The curvature of the energy in N for hard-core bosons on the complete bipartite graph of 2 + 3 sites

The bonds ⟨ij⟩ are 1–3, 1–4, 1–5, 2–3, 2–4, 2–5. N bosons, at most one to a site, have H = Σ [V nᵢnⱼ − t(bᵢ†bⱼ + bⱼ†bᵢ)]. With E(N) the lowest eigenvalue, is G = E(N + 1) + E(N − 1) − 2E(N) positive?
  (a) N = 2; t = 1; V = 2
  (b) N = 2; t = 1; V = 1

Bounds are rounded outwards (lower ones down, upper ones up). Percentages come from the rounded numbers as printed.

(a) Take N = 1. No off-diagonal element is positive, so by Perron–Frobenius some ground state is nonnegative and has every symmetry. Up to the site permutations (3 4 5), (1 2) and (3 4), the amplitudes (with their weights) are ψ₁ on 10000 (2), ψ₂ on 00100 (3). The weight w counts the configurations that share an amplitude. H is symmetric for the squared norm Σ wψ², and ⟨H⟩ = Σ wψ(Hψ)/Σ wψ². On the amplitudes, H acts as
  (Hψ)₁ = −3ψ₂
  (Hψ)₂ = −2ψ₁
For any positive ψ, the lowest level is a weighted average of the entry-by-entry ratios Hψ/ψ, as the overlap of ψ with that nonnegative ground state shows. So the least ratio is a lower bound (Barta), while ⟨H⟩ is an upper bound. ψ = (38, 31) gives Hψ = (−93, −76), with ratios of about −2.45, −2.45. The least gives E(1) ≥ −76/31 ≥ −2.4517, and ⟨H⟩ = (−7068 − 7068)/(2888 + 2883) ≤ −2.4494.

Take N = 2. The amplitudes (with their weights) are ψ₁ on 11000 (1), ψ₂ on 10100 (6), ψ₃ on 00110 (3). Now
  (Hψ)₁ = −6ψ₂
  (Hψ)₂ = −ψ₁ + 2ψ₂ − 2ψ₃
  (Hψ)₃ = −4ψ₂
ψ = (27, 13, 18) gives Hψ = (−78, −37, −52), with ratios of about −2.89, −2.85, −2.89. The least gives E(2) ≥ −26/9 ≥ −2.8889, and ⟨H⟩ = (−2106 − 2886 − 2808)/(729 + 1014 + 972) = −520/181 ≤ −2.8729.

Take N = 3. The amplitudes (with their weights) are ψ₁ on 11100 (3), ψ₂ on 10110 (6), ψ₃ on 00111 (1). Now
  (Hψ)₁ = 4ψ₁ − 4ψ₂
  (Hψ)₂ = −2ψ₁ + 4ψ₂ − ψ₃
  (Hψ)₃ = −6ψ₂
ψ = (3, 4, 16) gives Hψ = (−4, −6, −24), with ratios of about −1.33, −1.5, −1.5. The least gives E(3) ≥ −3/2 = −1.5, and ⟨H⟩ = (−36 − 144 − 384)/(27 + 96 + 256) = −564/379 ≤ −1.4881.

Hence G ≥ −1.5 − 2.4517 − 2·(−2.8729) = 1.7941 and G ≤ −1.4881 − 2.4494 − 2·(−2.8889) = 1.8403, a range of 2.6% of the uncertified numerical value 1.808. So G > 0, and at any chemical potential μ strictly between −0.4212 and 1.3729, E − μN is lower at N = 2 than at 1 or 3.

(b) Take N = 1. Up to the site permutations (3 4 5), (1 2) and (3 4), the amplitudes (with their weights) are ψ₁ on 10000 (2), ψ₂ on 00100 (3). Now
  (Hψ)₁ = −3ψ₂
  (Hψ)₂ = −2ψ₁
ψ = (38, 31) gives Hψ = (−93, −76), with ratios of about −2.45, −2.45. The least gives E(1) ≥ −76/31 ≥ −2.4517, and ⟨H⟩ = (−7068 − 7068)/(2888 + 2883) ≤ −2.4494.

Take N = 2. The amplitudes (with their weights) are ψ₁ on 11000 (1), ψ₂ on 10100 (6), ψ₃ on 00110 (3). Now
  (Hψ)₁ = −6ψ₂
  (Hψ)₂ = −ψ₁ + ψ₂ − 2ψ₃
  (Hψ)₃ = −4ψ₂
ψ = (33, 18, 22) gives Hψ = (−108, −59, −72), with ratios of about −3.27, −3.28, −3.27. The least gives E(2) ≥ −59/18 ≥ −3.2778, and ⟨H⟩ = (−3564 − 6372 − 4752)/(1089 + 1944 + 1452) = −4896/1495 ≤ −3.2749.

Take N = 3. The amplitudes (with their weights) are ψ₁ on 11100 (3), ψ₂ on 10110 (6), ψ₃ on 00111 (1). Now
  (Hψ)₁ = 2ψ₁ − 4ψ₂
  (Hψ)₂ = −2ψ₁ + 2ψ₂ − ψ₃
  (Hψ)₃ = −6ψ₂
ψ = (12, 13, 33) gives Hψ = (−28, −31, −78), with ratios of about −2.33, −2.38, −2.36. The least gives E(3) ≥ −31/13 ≥ −2.3847, and ⟨H⟩ = (−1008 − 2418 − 2574)/(432 + 1014 + 1089) = −400/169 ≤ −2.3668.

Hence G ≥ −2.3847 − 2.4517 − 2·(−3.2749) = 1.7134 and G ≤ −2.3668 − 2.4494 − 2·(−3.2778) = 1.7394, a range of 1.5% of the numerical value 1.733. So G > 0, and at any chemical potential μ strictly between −0.8232 and 0.8902, E − μN is lower at N = 2 than at 1 or 3.